The transverse-field Ising model on a triangulated polyhedron with 8 vertices, at Γ = 1.5

With Pauli matrices on 8 sites, H = C − Γ Σ Xᵢ and C = Σ J ZᵢZⱼ over 18 bonds:
J = 1 on the path 1–2–…–8, 1–3, 1–8, 2–4, 2–8, 3–5, 3–7, 3–8, 4–6, 4–8, 5–7, 6–8
Bound the lowest energy E₀.

Bounds are rounded outwards (lower ones down, upper ones up), and the values g(b) are rounded down before they are summed. Errors come from the printed bounds.

C is least, −6, in 24 configurations, such as {1,4,7} down, which frustrates 2–3, 2–8, 3–5, 3–8, 5–6, 6–8. So −6 − 8×1.5 = −18 ≤ E₀ ≤ −12, the energy with every X = 1. Give each site half of its bonds' energy, of size at most ½Σ|J|. Xᵢ anticommutes with that, so E₀ ≥ −√(1.5² + 1.5²) − 4×√(1.5² + 2²) − √(1.5² + 2.5²) − 2×√(1.5² + 3²) ≥ −21.746. That ignores frustration. Sharing out only 0.25C, and bounding the rest by C's minimum, E₀ ≥ −0.75×6 − √(1.5² + 0.375²) − 4×√(1.5² + 0.5²) − √(1.5² + 0.625²) − 2×√(1.5² + 0.75²) ≥ −17.350.

No off-diagonal element is positive, so E₀ ≥ min Hψ/ψ over configurations, for any ψ > 0 (Barta). Take ψ = r^(C/2) with r = 0.802. If flipping site i raises C by 2bᵢ, then Hψ/ψ = Σ g(bᵢ) with g(b) = −b/2 − 1.5×0.802ᵇ, which is at least −3.4 at b = 6, −2.998 at 5, −2.621 at 4, −2.274 at 3, −1.965 at 2, −1.703 at 1, −1.5 at 0, −1.371 at −1, −1.333 at −2, −1.408 at −3, −1.626 at −4, −2.021 at −5, −2.637 at −6. The worst configuration at each value of C:
C | configurations | down spins of the worst | Hψ/ψ
−6 | 24 | {1,4,7} | g(5) + g(4) + g(3) + 5g(0) ≥ −15.393
−4 | 38 | {1,3,6} | 2g(4) + g(1) + 4g(0) + g(−1) ≥ −14.316
−2 | 52 | {3,6} | g(6) + g(4) + 2g(0) + 2g(−1) + 2g(−2) ≥ −14.429
0 | 60 | {4,7} | g(5) + g(4) + 2g(0) + 3g(−2) + g(−3) ≥ −14.026
2 | 30 | {1,4} | g(5) + g(3) + g(0) + 4g(−2) + g(−4) ≥ −13.73
4 | 24 | {1,7} | g(4) + g(3) + 5g(−2) + g(−5) ≥ −13.581
6 | 12 | {3} | g(6) + g(−1) + 3g(−2) + g(−3) + 2g(−4) ≥ −13.43
8 | 4 | {4} | g(5) + 3g(−2) + g(−3) + 3g(−4) ≥ −13.283
10 | 8 | {5} | g(4) + 2g(−2) + 2g(−3) + 2g(−4) + g(−6) ≥ −13.992
12 | 2 | {1} | g(3) + g(−2) + 5g(−4) + g(−5) ≥ −13.758
18 | 2 | {} | g(−3) + 4g(−4) + g(−5) + 2g(−6) ≥ −15.207
So Barta's bound is E₀ ≥ −15.393.

The eigenvector certifies −13.96422 ≤ E₀ ≤ −13.96421. It has mean X ≈ 0.88, and weight ≈ 0.38 on the 24 minima of C. Optimized Barta and Rayleigh bounds, with sizes counted after symmetry, and errors from that upper end relative to the 1.96421 that it gains below −12:
  log ψ ∝ C (1 parameter): −15.384 (72%) and −13.891 (3.7%)
  a weight per bond (11 parameters): −15.049 (55%) and −13.902 (3.2%)
  + ZᵢZⱼ at distance 2 (18 parameters): −14.154 (9.7%) and −13.9616 (0.13%)
  + any function of each bᵢ (32 parameters): −14.013 (2.5%) and −13.96391 (0.015%)
Minimizing ⟨H⟩ subject only to ⟨O†O⟩ ≥ 0 needs no enumeration. It gives −14.167 (10%; 60 moments) with O spanned by 1 and single Paulis, −14.167 (10%; 155 moments) with bond ZZ too and −13.9676 (0.17%; 950 moments, 0.6 s) with all bond strings.

The two simple lower bounds at other fields, each retuned, with wC shared out among the sites and the rest bounded by C's minimum:
Γ | w | anticommutation ≥ | r | Barta ≥ | E₀ ≤
0.25 | 0.05 | −7.91 | 0.59 | −7.35 | −6.82
1 | 0.15 | −13.57 | 0.753 | −12.00 | −10.61
3 | 0.45 | −28.69 | 0.8745 | −26.30 | −25.14
10 | 1 | −82.10 | 0.9543 | −80.90 | −80.40